Bottom of the lowest band, from local energies, in a hexagonal lattice with space group P6₃22

A particle in the infinite continuum has H = −∇² + V, where

V = 0.5 C₁ + 0.8 C₂
C₁ = [sin x − sin y − sin(x − y)] sin z
C₂ = [sin(2x − y) − sin(x − 2y) − sin(x + y)] cos z

The coordinates are the phases bᵢ·r of the cell's reciprocal basis, so ∇² = ∂x² + ∂x∂y + ∂y² + 1.5∂z², with energies in units of ħ²b₁²/2m. Reciprocal vectors G = (h, j, l) have integer entries, and |G|² = h² + hj + j² + 1.5l². Bound the least energy E₀, which is measured from V's mean.

Bounds and percentage ranges are rounded outwards (lower limits down, upper ones up). Percentages come from the printed numbers.

Term by term V ≥ −(0.5×3 + 0.8×3) = −3.9, and subdividing the cell proves V ≥ v = −2.08. To improve on E₀ ≥ −2.08, write H = (∇ + ∇S)†·(∇ + ∇S) + ε, with S real and periodic. Here ε = V + ∇²S − |∇S|² is the local energy of exp(−S). The first term is nonnegative and annihilates exp(−S), so min ε ≤ E₀ ≤ max ε (Barta).

Build S from C₁ and C₂. Each symmetrized wave C below has −∇²C = tC, so its coefficient in ∇Cᵢ·∇Cⱼ is that in CᵢCⱼ times (tᵢ + tⱼ − t)/2.

wave | t | size at most
C₁ | 2.5 | 3
C₂ | 4.5 | 3
C₃ = cos x + cos y + cos(x − y) | 1 | 3
C₄ = cos(2x − y) + cos(x − 2y) + cos(x + y) | 3 | 3
C₅ = cos 2x + cos 2y + cos(2x − 2y) | 4 | 3
C₆ = cos 2z | 6 | 1
C₇ = [cos x + cos y + cos(x − y)] cos 2z | 7 | 3
C₈ = cos 3x + cos 3y + cos(3x − 3y) | 9 | 3
C₉ = [cos(2x − y) + cos(x − 2y) + cos(x + y)] cos 2z | 9 | 3
C₁₀ = [cos 2x + cos 2y + cos(2x − 2y)] cos 2z | 10 | 3
C₁₁ = cos(4x − 2y) + cos(2x − 4y) + cos(2x + 2y) | 12 | 3
C₁₂ = [cos(3x − 2y) − cos(3x − y) − cos(2x − 3y) + cos(2x + y) + cos(x − 3y) − cos(x + 2y)] sin 2z | 13 | 6
C₁₃ = [cos 3x + cos 3y + cos(3x − 3y)] cos 2z | 15 | 3
C₁₄ = [cos(4x − 2y) + cos(2x − 4y) + cos(2x + 2y)] cos 2z | 18 | 3

C₁² = 3/4 − (1/2) C₃ + (1/2) C₄ − (1/4) C₅ − (3/4) C₆ + (1/2) C₇ − (1/2) C₉ + (1/4) C₁₀, so |∇C₁|² = 15/8 − C₃ + (1/2) C₄ − (1/8) C₅ + (3/8) C₆ − (1/2) C₇ + C₉ − (5/8) C₁₀
C₁C₂ = (1/4) C₁₂, so ∇C₁·∇C₂ = −(3/4) C₁₂
C₂² = 3/4 − (1/2) C₄ + (3/4) C₆ + (1/2) C₈ − (1/2) C₉ − (1/4) C₁₁ + (1/2) C₁₃ − (1/4) C₁₄, so |∇C₂|² = 27/8 − (3/2) C₄ + (9/8) C₆ + (3/8) C₁₁ − (3/2) C₁₃ + (9/8) C₁₄

For S = s₁C₁ + s₂C₂, ε has mean −1.875 s₁² − 3.375 s₂², and its terms include C₁ times 0.5 − 2.5 s₁ and C₂ times 0.8 − 4.5 s₂.

The coefficients 0.2 and 8/45 would make ∇²S cancel V. Tuned for a term-by-term estimate, S = 0.2 C₁ + 0.17 C₂ gives
ε = −0.1725375 + 0.035 C₂ + 0.04 C₃ + 0.02335 C₄ + 0.005 C₅ − 0.0475125 C₆ + 0.02 C₇ − 0.04 C₉ + 0.025 C₁₀ − 0.0108375 C₁₁ + 0.051 C₁₂ + 0.04335 C₁₃ − 0.0325125 C₁₄.
The waves add up to at most 1.1787 in size, so E₀ ≥ −1.352.

Tuned for the true minimum, S = 0.15 C₁ + 0.16 C₂ gives
ε = −0.1285875 + 0.125 C₁ + 0.08 C₂ + 0.0225 C₃ + 0.02715 C₄ + 0.0028125 C₅ − 0.0372375 C₆ + 0.01125 C₇ − 0.0225 C₉ + 0.0140625 C₁₀ − 0.0096 C₁₁ + 0.036 C₁₂ + 0.0384 C₁₃ − 0.0288 C₁₄.
Subdivision proves −0.367 ≤ ε ≤ 0.33 everywhere.

Since min ε is concave in S, it can be maximized numerically, and then proved by subdivision. The listed waves join S in order of their terms' sizes in the last ε above. The shortfall is measured from the upper end of −0.1791 ≤ E₀ ≤ −0.1790, which Ritz's method and a Schur complement give in 569 fully symmetric functions (the ground state is positive, so it has that symmetry).

waves in S | rounded coefficients of C₁, C₂ | E₀ ≥ | relative shortfall | time
C₁ and C₂ | 0.14, 0.16 | −0.366 | 104% | 0.5 s
+ C₁₂, C₁₃ | 0.15, 0.16 | −0.357 | 99% | 0.4 s
+ C₃, C₄, C₁₄ | 0.17, 0.17 | −0.267 | 49% | 0.6 s
+ C₅, C₆, C₇, C₈, C₉, C₁₀, C₁₁ | 0.19, 0.17 | −0.209 | 17% | 0.8 s
+ 14 more from the previous row's ε | 0.19, 0.18 | −0.192 | 7.3% | 1.4 s

The dual of the first row minimizes the energy over densities subject only to the uncertainty relation ⟨−∇²⟩ ≥ (25/16) ⟨C₁⟩²/⟨15/8 − C₃ + (1/2) C₄ − (1/8) C₅ + (3/8) C₆ − (1/2) C₇ + C₉ − (5/8) C₁₀⟩ and those for other mixtures of C₁ and C₂. These means are uncertified:

mean of | relaxed density | ground state
C₁ | −0.14 | −0.29
C₂ | −0.72 | −0.26
−∇² | 0.28 | 0.17

Second-order perturbation theory gives −0.5²×(3/4)/2.5 − 0.8²×(3/4)/4.5 ≈ −0.18167, which is provably too low, by 1.4% to 1.5% of |E₀|.